13 repelling beads joined by 20 springs

Classical beads a to m move in three dimensions. Each of the springs ab, aj, bc, bk, cd, ch, cl, de, di, dl, ef, em, fg, gh, gm, hi, hl, ij, il, jk has the energy r²/2, and each of the 78 pairs of beads adds 1/r², r being their distance. Springs can cross. Enclose the lowest energy E₀.

Bounds are rounded outwards (lower ones down, upper ones up), the best c down, and energies in other dimensions up. Unless stated otherwise, gaps come from the printed bounds, and shares of the gap are rounded so that they add up.

For any w > 0, 1/r² ≥ m(w) − wr²/2 with m = √(2w), and equality at w = 2/r⁴. Giving each pair a weight w leaves Σ m(w) plus a quadratic form in the positions, with the matrix Ω = L − L(w), where L is the springs' graph Laplacian and L(w) that of the weights. So Ω ⪰ 0 proves E₀ ≥ Σ m(w).

Equal weights. The degrees are 2, 3, 4, 4, 3, 2, 3, 4, 4, 3, 2, 4, 2, and det(λ − L) = λ(λ − 2)²(λ² − 7λ + 11)²(λ³ − 11λ² + 31λ − 10)(λ³ − 11λ² + 35λ − 26). Its lowest nonzero root, 0.3694, must cover the eigenvalue 13w of L(w), so w = 0.02841 (rounded down) and E₀ ≥ 18.59.

Paths. There are 20, 26, 20, 8, 4 pairs at graph distances D = 1, 2, 3, 4, 5. Try w = c/D⁴. By Cauchy–Schwarz a pair's r² is at most D times the sum of r² along a shortest path, so it loads each spring there by c/D³, shared equally among such paths. The loads, divided by c, are
bc de gh ij: 1 + 5/8 + 6/27 + 4/64 + 2/125 = 1.9257
cd ch di hi: 1 + (8/3)/8 + (19/5)/27 + 2/64 + 1/125 = 1.5133
ab aj bk ef em fg gm jk: 1 + 2/8 + (19/10)/27 + 1/64 + 1/125 = 1.344
cl dl hl il: 1 + (4/3)/8 + (7/5)/27 = 1.2185
Loads up to 1 keep Ω ⪰ 0, so c ≈ 0.5193. The unrounded c gives m ≈ 1.0191, 0.2548, 0.1132, 0.0637, 0.0408 and E₀ ≥ 29.94. Testing Ω directly allows c = 0.6299, for 32.97.

Free weights. E is convex in the Gram matrix of the beads, so its minimum in 12 dimensions is easy to find, and its unrounded distances give the best w, here rounded down.
pairs | D | r | w | m | r in 3D
ab aj bk ef em fg gm jk | 1 | 1.337 | 0.625 | 1.1180 | 1.33–1.35
bc de gh ij | 1 | 1.547 | 0.348 | 0.8343 | 1.51–1.58
cd ch di hi | 1 | 1.412 | 0.503 | 1.0030 | 1.30–1.61
cl dl hl il | 1 | 1.228 | 0.88 | 1.3266 | 1.06–1.47
ac ai ck df dm fh hm ik | 2 | 2.460 | 0.0546 | 0.3305 | 2.38–2.52
ak fm | 2 | 1.630 | 0.283 | 0.7523 | 1.60–1.64
bd bh ce cg dj ei gi hj | 2 | 2.671 | 0.0392 | 0.2800 | 2.43–3.02
bj eg | 2 | 1.691 | 0.244 | 0.6986 | 1.65–1.74
bl el gl jl | 2 | 2.430 | 0.0573 | 0.3385 | 2.12–2.77
ci dh | 2 | 1.563 | 0.335 | 0.8185 | 1.40–1.76
ad ah cf cm dk fi hk im | 3 | 3.251 | 0.0179 | 0.1892 | 2.77–3.71
al fl kl lm | 3 | 3.004 | 0.0245 | 0.2214 | 2.47–3.28
be bg ej gj | 3 | 4.072 | 0.00727 | 0.1206 | 3.92–4.36
bi cj dg eh | 3 | 2.244 | 0.0788 | 0.3970 | 2.08–2.35
ae ag bf bm ek fj gk jm | 4 | 4.669 | 0.0042 | 0.0917 | 4.19–5.00
af am fk km | 5 | 5.269 | 0.00259 | 0.0720 | 5.17–5.51
Ω has the diagonal 0.284, 0.921, 1.129, 1.129, 0.921, 0.284, 0.921, 1.129, 1.129, 0.921, 0.284, 0.153, 0.284, and exact elimination finds only the positive pivots 0.284, 0.425, 0.328, 0.593, 0.337, 0.01, 0.06, 0.006, 0.04, 0.003, 0.0007, 0.0006. So E₀ ≥ 37.86. Weights of 14 digits (0.02 s) give 37.88, and with the best of 150 descents in 3D,
37.88 ≤ E₀ ≤ 38.39.

Relative to the upper bound, the gap is 52% with equal weights, 22% with paths, 14% with the best c and 1.3% with free weights. The relaxed optimum spans 6 dimensions (numerically), with Σx² = 42.4, 2.65, 2.65, 1.65, 1.33, 1.33 along its principal axes. The trial has Σx² = 44.2, 4.75, 4.39. Of the gap, from unrounded values, 5.5% is the quadratic form Ω, and the tangents lose 94.5%, led by the rows of cl (37.3%), cd (19.6%) and ci (8.4%). The best energies found in 1D (84.98) and in 2D (40.89) obey the same bound.